A static Holstein distortion of the Hubbard model on a chain with triangles, pentagons and four sites per cell at n = 7/4

Spin-½ electrons move on an infinite one-dimensional lattice with sites A, B, C and D in each cell. Each cell's bonds, with the far end's cell offset in brackets, are of four types:
  α: A–B, A–B(1)
  β: A–D, A–C(1)
  γ: B–C, B–D
  δ: C–D(1)
Coordination numbers are 4 for A and B, and 3 for C and D.

  H = −Σ_bonds t T_ij + Σ_sites U d_i,

with T_ij = Σ_σ (c†_iσ c_jσ + h.c.), n_i = n_i↑ + n_i↓ and d_i = n_i↑ n_i↓. Here t = 1 and U = 2. There are n = 7/4 electrons per site, or 7 per cell, and e is the ground-state energy per site. A static distortion adds u n_i to H on C, and subtracts it on D, at an elastic cost Ku² per site, with |u| ≤ 4. For which K does the minimum of Φ = e(u) + Ku² provably lie at u ≠ 0, and where?

Bounds on e, Φ and |u| are rounded outwards (lower ones down, upper ones up), and the limits on K down; a tiny safety margin can shift even round values. Gaps come from the printed numbers.

Lower bounds come from Anderson's argument. In a symmetry-averaged state equivalent terms have equal means, so one cell of H − μ Σ n_i has the same mean as any cluster operator h with the same total coefficient for each type of term. That mean is at least the lowest level of h over all particle numbers, or the sum of these if several clusters share h. The equivalent sites are C ~ D. At u ≠ 0 only the symmetries that keep the distortion count, so some types split. The coefficients are optimized on the sites A0 B0 C0 D0 (I) and A0 B1 C1 D2 (II), and then on A0 C0 A1 B1 C1 D1 D2, there with T_ij and S_i·S_j allowed on further pairs (S_i the spin at i), in 0.8 s a point. Sites are named by position, so B1 is site B of cell 1. Upper bounds are from matrix-product states of bond dimension up to 56. The gap between the two is given relative to the energy 0.4999 that the undistorted trial state gains over uncorrelated sites, filled at random so as to minimize just the on-site terms. At u = 0 these have energy 1.5000.

At u = 0, with sites numbered from 1 as listed, the coefficients on four sites, at μ = 4, round to
  h on I = −1.083 T_12 − 1.083 T_14 − 1.083 T_24 + 0.958 d_1 + 0.958 d_2 + 1.5 d_3 + 0.958 d_4 − 2.042 n_1 − 2.042 n_2 − 1.5 n_3 − 2.042 n_4.
  h on II = −0.917 T_12 − 0.917 T_13 − 0.917 T_23 − T_34 + 1.042 d_1 + 1.042 d_2 + 0.542 d_3 + d_4 − 1.958 n_1 − 1.958 n_2 − 2.458 n_3 − 2 n_4.
With 0, 1, 2, … electrons the lowest levels are about 0.00, −4.21, −8.13, −9.63, −10.29, −10.876, −10.877, −10.878, −10.878 on I; 0.00, −4.19, −8.18, −10.37, −12.22, −12.82, −13.124, −13.123, −13.122 on II. The proved minima give e ≥ [−10.8781 − 13.1237 + 4 × 7]/4 ≥ 0.9995. A separate certificate, not shown, has less rounded coefficients, and its own minima over all particle numbers give 0.9999.

At u = 2, the coefficients on four sites, at μ = 4.45, round to
  h on I = −T_12 − T_14 − 0.16 T_23 − T_24 + 1.11 d_1 + 0.87 d_2 + 1.08 d_3 + 1.61 d_4 − 1.14 n_3 − 2.61 n_4 − 2.11 n_1 − 2.35 n_2.
  h on II = −0.84 T_23 − T_12 − T_13 − T_34 + 0.89 d_1 + 1.13 d_2 + 0.92 d_3 + 0.39 d_4 − 1.31 n_3 − 3.84 n_4 − 2.34 n_1 − 2.1 n_2.
The levels are about 0.00, −4.37, −8.38, −9.61, −10.67, −11.44, −11.744, −11.750, −11.750 on I; 0.00, −4.43, −8.69, −12.06, −15.23, −16.04, −16.324, −16.341, −15.85 on II. The proved minima give e ≥ [−11.7501 − 16.3407 + 4.45 × 7]/4 = 0.7648. A separate certificate with less rounded coefficients gives 0.7661.

The table's other lower bounds, including all those on 7 sites, come from separate certificates that are not shown. Unless stated otherwise, what follows uses the better lower bound in each row.
u | lower bound, 4 sites | lower bound, 7 sites | upper bound | gap
0 | 0.9999 | 0.9999 | 1.0001 | 0.040%
0.25 | 0.9940 | 0.9947 | – | –
0.5 | 0.9780 | 0.9798 | 0.9858 | 1.2%
1 | 0.9242 | 0.9287 | 0.9468 | 3.6%
1.5 | 0.8514 | 0.8580 | 0.8765 | 3.7%
2 | 0.7661 | 0.7739 | 0.7901 | 3.2%
2.5 | 0.6720 | 0.6802 | 0.6939 | 2.7%
3 | 0.5715 | 0.5795 | 0.5911 | 2.3%
4 | 0.3575 | 0.3642 | – | –

The lattice distorts if some trial state has Φ below the lower bound at u = 0:
  u = 0.5: (0.9999 − 0.9858)/0.5² proves it for K < 0.056
  u = 1: (0.9999 − 0.9468)/1² proves it for K < 0.053
  u = 1.5: (0.9999 − 0.8765)/1.5² proves it for K < 0.054
  u = 2: (0.9999 − 0.7901)/2² proves it for K < 0.052
  u = 2.5: (0.9999 − 0.6939)/2.5² proves it for K < 0.048
  u = 3: (0.9999 − 0.5911)/3² proves it for K < 0.045
So u ≠ 0 for every K < 0.056. The bound from four sites would reach K < 0.056. If the trial energy at u = 0 were exact, the limit would be 0.057.

A symmetry reverses u, and e is concave in u since H is linear in it. So between grid points e lies above the chords of the lower bounds. At K = 0.045 the best trial state has Φ ≤ 0.7901 + 0.045 × 2² ≤ 0.9701.
range of u | slope of the chord | Φ is at least | verdict
0 to 0.25 | −0.0208 | 0.9974 | excluded
0.25 to 0.5 | −0.0596 | 0.9910 | excluded
0.5 to 1 | −0.1022 | 0.9737 | excluded
1 to 1.5 | −0.1414 | 0.9592 | possible
1.5 to 2 | −0.1682 | 0.9531 | possible
2 to 2.5 | −0.1874 | 0.9535 | possible
2.5 to 3 | −0.2014 | 0.9614 | possible
3 to 4 | −0.2153 | 0.9845 | excluded
Solving for the crossings, and rounding outwards, leaves 1.07 ≤ |u| ≤ 2.75.

At K = 0.031, u = 3 gives Φ ≤ 0.8701, which leaves 2.58 ≤ |u| ≤ 4. At K = 0.09, u = 0 gives Φ ≤ 1.0001, which leaves |u| ≤ 0.25 or 0.26 ≤ |u| ≤ 0.4. At K = 0.3, u = 0 gives Φ ≤ 1.0001, which leaves |u| ≤ 0.08.